CO₄³⁷⁺ as a trigonal bipyramid: a lower bound from the local energy, built term by term

An electron moves around these fixed nuclei, with positions (x, y, z) in bohr:
  1: charge 6 at (0.157, 0, 0)
  2: charge 8 at (−0.051, 0.12, 0)
  3: charge 8 at (−0.051, −0.12, 0)
  4: charge 8 at (0.018, 0, 0.197)
  5: charge 8 at (0.018, 0, −0.197)
E is the ground-state energy. In atomic units, without the constant repulsion between the nuclei, H = −∇²/2 + V, where V is the sum over the nuclei of −(charge)/(distance from the nucleus). Write Δ for ∇².
A variational calculation with many Gaussians gives E ≈ −176.9 (computed). The task is to prove a lower bound without a basis set.

Terms that are alike share a coefficient, and are written as sums:
  Σ is over all the nuclei
  Σ_A is over nucleus 1
  Σ_B is over nuclei 2 and 3
  Σ_C is over nuclei 4 and 5
  Σ_K is over the pairs (1, 2) and (1, 3), 0.24 apart
  Σ_L is over the pairs (1, 4) and (1, 5), 0.24 apart
  Σ_M is over the pair (2, 3), 0.24 apart
  Σ_N is over the pairs (2, 4), (2, 5), (3, 4) and (3, 5), 0.24 apart
  Σ_U is over the triples (1, 2, 4), (1, 2, 5), (1, 3, 4) and (1, 3, 5)
Inside a sum, a, b and d are the electron's distances from the first, second and third nucleus. So |∇a| = 1 and Δa = 2/a, and c = ∇a·∇b is the cosine of the angle between the directions to the two nuclei. Also r² = x² + y² + z².

The local energy of φ = exp(−S) is
  W = Hφ/φ = V + ΔS/2 − |∇S|²/2.
For any state ψ, integration by parts gives ⟨ψ|H − W|ψ⟩ = ∫|∇ψ − ψ∇φ/φ|²/2 ≥ 0, so E ≥ inf W (Barta's inequality). Here S must be finite inside the region. It may have cusps, but no kink across a surface, which would add a delta function to W. W is concave in the coefficients of S, so optimizing them is a convex problem with one constraint for each configuration, and only a few constraints are active. Adding a multiple of f to S changes W at the rate Δf/2 − ∇S·∇f. It can raise the best bound by at most its coefficient times the sum of these rates, weighted by the active constraints' Lagrange multipliers. Limits are for ε → 0⁺. Where W diverges, the constraint is that its leading coefficient is not negative, and the rates are those of that coefficient. The rates use the printed coefficients. Multipliers and optimized values are only computed. The multipliers add up to 1, apart from those where W diverges, and negligible ones are left out. “Proved” means that W ≥ the bound was verified for all configurations by interval arithmetic on boxes, with 1/r as a coordinate far away, and with each pole bounded through its coefficient. Proved bounds are rounded down, and the gaps and their percentages come from the bounds and E as printed.

Start with S = α Σ_A(a) + β Σ_B(a) + γ Σ_C(a), a product of orbitals on all the nuclei. W's poles at the nuclei must not be negative, so α ≥ 6, β ≥ 8 and γ ≥ 8. But far away all the ∇a are parallel, so |∇S|² tends to at least 1444, and the best bound is only −722. S needs each cusp only near its own nucleus.

Each new term comes from a scan of simple ones, with additive constants sized from the variational calculation. Every candidate in turn is added, with all the coefficients roughly optimized, and one is picked by how close its bound comes to the computed E, with a penalty for a long formula. The other candidates shown are sampled afterwards, favouring those that gain, but leaving out any that beat it or nearly tie. Pairs of the candidates shown are tried too, though some may be skipped. A pair is kept only if it looks clearly better than those tried that include the term picked and have no tiny coefficient. The search also tries dropping a term that it added earlier, or changing any additive constant in it. These tries are reported only when they are adopted.

Round 1. About 330 candidates are tried for a term δf, including these:
  f = 1/Σ(1/(0.3 + a)), for which, with m for the sum, ∇m = Σ((−1/(0.3 + a)²)∇a), Δm = Σ(2/(0.3 + a)³ − 2/(a(0.3 + a)²)) and Δf = 2|∇m|²/m³ − Δm/m².
  f = Σ_L((a − b)⁴), Δf = Σ_L(8(a − b)³/a − 8(a − b)³/b + 24(1 − c)(a − b)²).
  f = √(0.05 + r²), Δf = 3/√(0.05 + r²) − r²/((0.05 + r²)√(0.05 + r²)).
  f = ln(0.5 Σ_A(exp(−8a)) + Σ_B(exp(−8a)) + Σ_C(exp(−8a))).
  f = Σ_M((a − b)²), Δf = Σ_M(12 − 4a/b − 4b/a − 4c).
With all the coefficients optimized again:
  f | best δ | bound
  1/Σ(1/(0.3 + a)) | 110 | −190
  Σ_L((a − b)⁴) | −110 | −346
  √(0.05 + r²) | −40 | −206
  ln(0.5 Σ_A(exp(−8a)) + Σ_B(exp(−8a)) + Σ_C(exp(−8a))) | −1.4 | −182
  Σ_M((a − b)²) | −19 | −300
Keep ln(0.5 Σ_A(exp(−8a)) + Σ_B(exp(−8a)) + Σ_C(exp(−8a))), so that S = α Σ_A(a) + β Σ_B(a) + γ Σ_C(a) + δ ln(0.5 Σ_A(exp(−8a)) + Σ_B(exp(−8a)) + Σ_C(exp(−8a))).
With δ = −1.4, γ = 0.12, β = 1.33 and α = 1.37, E ≥ −182.4 is proved, which leaves a gap of 5.5 to the computed E.
At the optimum, the active constraints are:
  (1) (−0.096, 0, 0.074), 0.15 from nuclei 2 and 3: multiplier 0.33
  (2) (0.02, 0, 0.04), 0.14 from nucleus 1: multiplier 0.31
  (3) (0.212, 0, 0), 0.055 from nucleus 1: multiplier 0.18
  (4) (−0.09, 0.17, 0), 0.063 from nucleus 2: multiplier 0.14
  (5) (0.02, 0, 0.22), 0.023 from nucleus 4: multiplier 0.04

Round 2. About 310 candidates are tried for a term ηf, including these:
  f = Σ_U(ln(a² + b² + d²)).
  f = Σ_N(ln(0.02 + ab)), Δf = Σ_N(2a/(b(0.02 + ab)) + 2b/(a(0.02 + ab)) + 2c/(0.02 + ab) − a²/(0.02 + ab)² − b²/(0.02 + ab)² − 2abc/(0.02 + ab)²).
  f = Σ_M((a − b)²).
  f = √(0.05 + r²).
  f = Σ_M(ln(a + b)), Δf = Σ_M(2/(a(a + b)) + 2/(b(a + b)) − 2(1 + c)/(a + b)²).
With all the coefficients optimized again:
  f | rates at (1), (2), (3), (4), (5) | weighted sum | best η | bound
  Σ_U(ln(a² + b² + d²)) | −54.8, 378, −223, −254, −244 | 14 | no gain (meaning under about 1% of what is left to gain)
  Σ_N(ln(0.02 + ab)) | 4.40, 106, −200, −141, 397 | −5.5 | −0.017 | −182.1
  Σ_M((a − b)²) | 2.6, 2.7, 0.69, −4.7, 0.85 | 1.2 | 0.10 | −182.1
  √(0.05 + r²) | 1.5, 6.0, −5.5, −4.9, −6.1 | 0.44 | 7.4 | −180.2
  Σ_M(ln(a + b)) | 9.0, 32, −37, −37, −39 | −0.51 | no gain
Keep √(0.05 + r²), so that S = α Σ_A(a) + β Σ_B(a) + γ Σ_C(a) + δ ln(0.5 Σ_A(exp(−8a)) + Σ_B(exp(−8a)) + Σ_C(exp(−8a))) + η√(0.05 + r²).
With η = 7, δ = −1.62, γ = −1.2, β = −0.54 and α = 0.4, E ≥ −180.3 is proved, which leaves a gap of 3.4.

Round 3. About 300 candidates are tried for a term ζf, including these:
  f = x²/(0.02 + r²)², Δf = 2/(0.02 + r²)² − 28x²/(0.02 + r²)³ + 24r²x²/(0.02 + r²)⁴.
  f = ln(Σ(exp(−8a))), for which, with m for the sum, ∇m = Σ((−8 exp(−8a))∇a), Δm = Σ((64 − 16/a) exp(−8a)) and Δf = Δm/m − |∇m|²/m².
  f = y²/(0.05 + r²)², Δf = 2/(0.05 + r²)² − 28y²/(0.05 + r²)³ + 24r²y²/(0.05 + r²)⁴.
  f = Σ_K(a/(0.5 + b)), Δf = Σ_K(2/(a(0.5 + b)) − 2a/(b(0.5 + b)²) − 2c/(0.5 + b)² + 2a/(0.5 + b)³).
  f = ln(Σ_A(exp(−8a)) + Σ_B(exp(−8a)) + 0.5 Σ_C(exp(−8a))).
  f = z²/√(0.05 + r²), Δf = −7z²/((0.05 + r²)√(0.05 + r²)) + 3r²z²/((0.05 + r²)²√(0.05 + r²)) + 2/√(0.05 + r²).
With all the coefficients optimized again:
  f | best ζ | bound
  x²/(0.02 + r²)² | 0.00035 | −180.1
  ln(Σ(exp(−8a))) | −0.31 | −179.5
  y²/(0.05 + r²)² | 0.0020 | −180.1
  Σ_K(a/(0.5 + b)) | −0.29 | −179.2
  ln(Σ_A(exp(−8a)) + Σ_B(exp(−8a)) + 0.5 Σ_C(exp(−8a))) | −0.32 | −179.1
  z²/√(0.05 + r²) | 0.33 | −179.9
Keep ln(Σ_A(exp(−8a)) + Σ_B(exp(−8a)) + 0.5 Σ_C(exp(−8a))), so that S = α Σ_A(a) + β Σ_B(a) + γ Σ_C(a) + δ ln(0.5 Σ_A(exp(−8a)) + Σ_B(exp(−8a)) + Σ_C(exp(−8a))) + η√(0.05 + r²) + ζ ln(Σ_A(exp(−8a)) + Σ_B(exp(−8a)) + 0.5 Σ_C(exp(−8a))).
With ζ = −0.3, η = 7, δ = −1.333, γ = −0.74, β = −0.71 and α = −0.09, E ≥ −179.2 is proved, which leaves a gap of 2.3.
At the optimum, the active constraints are:
  (1) (0.069, 0.115, 0.076), 0.14 from nucleus 2: multiplier 0.46
  (2) (−0.04, 0, 0.07), 0.14 from nuclei 2, 3 and 4: multiplier 0.34
  (3) (0.27, 0, 0), 0.11 from nucleus 1: multiplier 0.12
  (4) (0.02, 0, 0.24), 0.043 from nucleus 4: multiplier 0.05
  (5) (−0.056, 0.13, 0), 0.011 from nucleus 2: multiplier 0.03

Round 4. About 280 candidates are tried for a term κf, including these:
  f = Σ_M(ln(0.005 + (a − b)²)), Δf = Σ_M(4(a − b)/(a(0.005 + (a − b)²)) − 4(a − b)/(b(0.005 + (a − b)²)) + 4(1 − c)/(0.005 + (a − b)²) + 8(a − b)²(c − 1)/(0.005 + (a − b)²)²).
  f = Σ_N((a − b)⁴), Δf = Σ_N(8(a − b)³/a − 8(a − b)³/b + 24(1 − c)(a − b)²).
  f = ln(0.7 Σ_A(exp(−15a)) + Σ_B(exp(−15a)) + Σ_C(exp(−15a))).
  f = Σ_K((a − b)²), Δf = Σ_K(12 − 4a/b − 4b/a − 4c).
  f = Σ_L(a/(0.5 + b)), Δf = Σ_L(2/(a(0.5 + b)) − 2a/(b(0.5 + b)²) − 2c/(0.5 + b)² + 2a/(0.5 + b)³).
  f = 1/(1/200 + r²), Δf = 8r²/(1/200 + r²)³ − 6/(1/200 + r²)².
  f = Σ_U(1/(a + b + d)).
With all the coefficients optimized again:
  f | rates at (1), (2), (3), (4), (5) | weighted sum | best κ | bound
  Σ_M(ln(0.005 + (a − b)²)) | −100, 590, 98, 150, −650 | 150 | no gain
  Σ_N((a − b)⁴) | 0.086, 0.11, 0.0061, −1.7, −7.9 | −0.24 | −4.5 | −178.43
  ln(0.7 Σ_A(exp(−15a)) + Σ_B(exp(−15a)) + Σ_C(exp(−15a))) | 64, 18, 110, −100, −1000 | 14 | 0.078 | −178.49
  Σ_K((a − b)²) | 1.80, 2.28, −4.33, 1.50, −38.5 | 0.0036 | no gain
  Σ_L(a/(0.5 + b)) | 5.7, −2.0, −14, −32, −16 | −1.8 | −0.14 | −178.96
  1/(1/200 + r²) | 3900, −98, 1400, 2000, 6300 | 2200 | no gain
  Σ_U(1/(a + b + d)) | 77, −78, 240, 210, −300 | 39 | 0.0017 | −179.05
Keep Σ_N((a − b)⁴), so that S = α Σ_A(a) + β Σ_B(a) + γ Σ_C(a) + δ ln(0.5 Σ_A(exp(−8a)) + Σ_B(exp(−8a)) + Σ_C(exp(−8a))) + η√(0.05 + r²) + ζ ln(Σ_A(exp(−8a)) + Σ_B(exp(−8a)) + 0.5 Σ_C(exp(−8a))) + κ Σ_N((a − b)⁴).
With κ = −4.5, ζ = −0.4, η = 8.6, δ = −1.21, γ = −0.83, β = −1.07 and α = −0.34, E ≥ −178.46 is proved, which leaves a gap of 1.6.
At the optimum, the active constraints are:
  (1) (0, 0.07, 0.08), 0.11 from nucleus 2: multiplier 0.55
  (2) (−0.017, 0.159, 0), 0.052 from nucleus 2: multiplier 0.26
  (3) (0.29, 0, 0), 0.13 from nucleus 1: multiplier 0.1
  (4) (0.07, 0.2, 0), 0.15 from nucleus 2: multiplier 0.08
  (5) (−0.022, 0, 0.245), 0.062 from nucleus 4: multiplier 0.01

Round 5. About 270 candidates are tried for a term νf, including these:
  f = Σ_A(a²/(0.5 + a)), Δf = Σ_A(6/(0.5 + a) − 6a/(0.5 + a)² + 2a²/(0.5 + a)³).
  f = x/√(0.05 + r²), Δf = 3r²x/((0.05 + r²)²√(0.05 + r²)) − 5x/((0.05 + r²)√(0.05 + r²)).
  f = x²y²/(0.02 + r²)³, Δf = 2x²/(0.02 + r²)³ + 2y²/(0.02 + r²)³ − 66x²y²/(0.02 + r²)⁴ + 48r²x²y²/(0.02 + r²)⁵.
  f = Σ_A(√(0.05 + a²)), Δf = Σ_A(3/√(0.05 + a²) − a²/((0.05 + a²)√(0.05 + a²))).
  f = Σ_N(ab/(a + b)), Δf = Σ_N(2a/(b(a + b)) + 2b/(a(a + b)) + 2c/(a + b) − 2a(2 + c)/(a + b)² − 2b(2 + c)/(a + b)² + 4ab(1 + c)/(a + b)³).
With all the coefficients optimized again:
  f | rates at (1), (2), (3), (4), (5) | weighted sum | best ν | bound
  Σ_A(a²/(0.5 + a)) | 2.1, 0.13, −1.9, −1.1, −6.0 | 0.85 | 0.55 | −178.13
  x/√(0.05 + r²) | −3.0, −12, −25, −17, 16 | −8.5 | −0.068 | −177.92
  x²y²/(0.02 + r²)³ | 160, 280, 75, −41, 0.93 | 170 | 0.00083 | −178.35
  Σ_A(√(0.05 + a²)) | 2.8, 0.052, −2.5, −1.6, −8.0 | 1.1 | 0.44 | −178.13
  Σ_N(ab/(a + b)) | 4.16, 1.53, −21.3, −14.3, −9.68 | −0.69 | −0.21 | −178.29
Keep x/√(0.05 + r²), so that S = α Σ_A(a) + β Σ_B(a) + γ Σ_C(a) + δ ln(0.5 Σ_A(exp(−8a)) + Σ_B(exp(−8a)) + Σ_C(exp(−8a))) + η√(0.05 + r²) + ζ ln(Σ_A(exp(−8a)) + Σ_B(exp(−8a)) + 0.5 Σ_C(exp(−8a))) + κ Σ_N((a − b)⁴) + νx/√(0.05 + r²).
With ν = −0.07, κ = −4, ζ = −0.4, η = 9, δ = −1.22, γ = −0.82, β = −1.098 and α = −0.727, E ≥ −177.96 is proved, which leaves a gap of 1.1.

In all, S = −0.727 Σ_A(a) − 1.098 Σ_B(a) − 0.82 Σ_C(a) − 1.22 ln(0.5 Σ_A(exp(−8a)) + Σ_B(exp(−8a)) + Σ_C(exp(−8a))) + 9√(0.05 + r²) − 0.4 ln(Σ_A(exp(−8a)) + Σ_B(exp(−8a)) + 0.5 Σ_C(exp(−8a))) − 4 Σ_N((a − b)⁴) − 0.07x/√(0.05 + r²)
gives E ≥ −177.96. The gap is 0.60% of the binding energy, −E.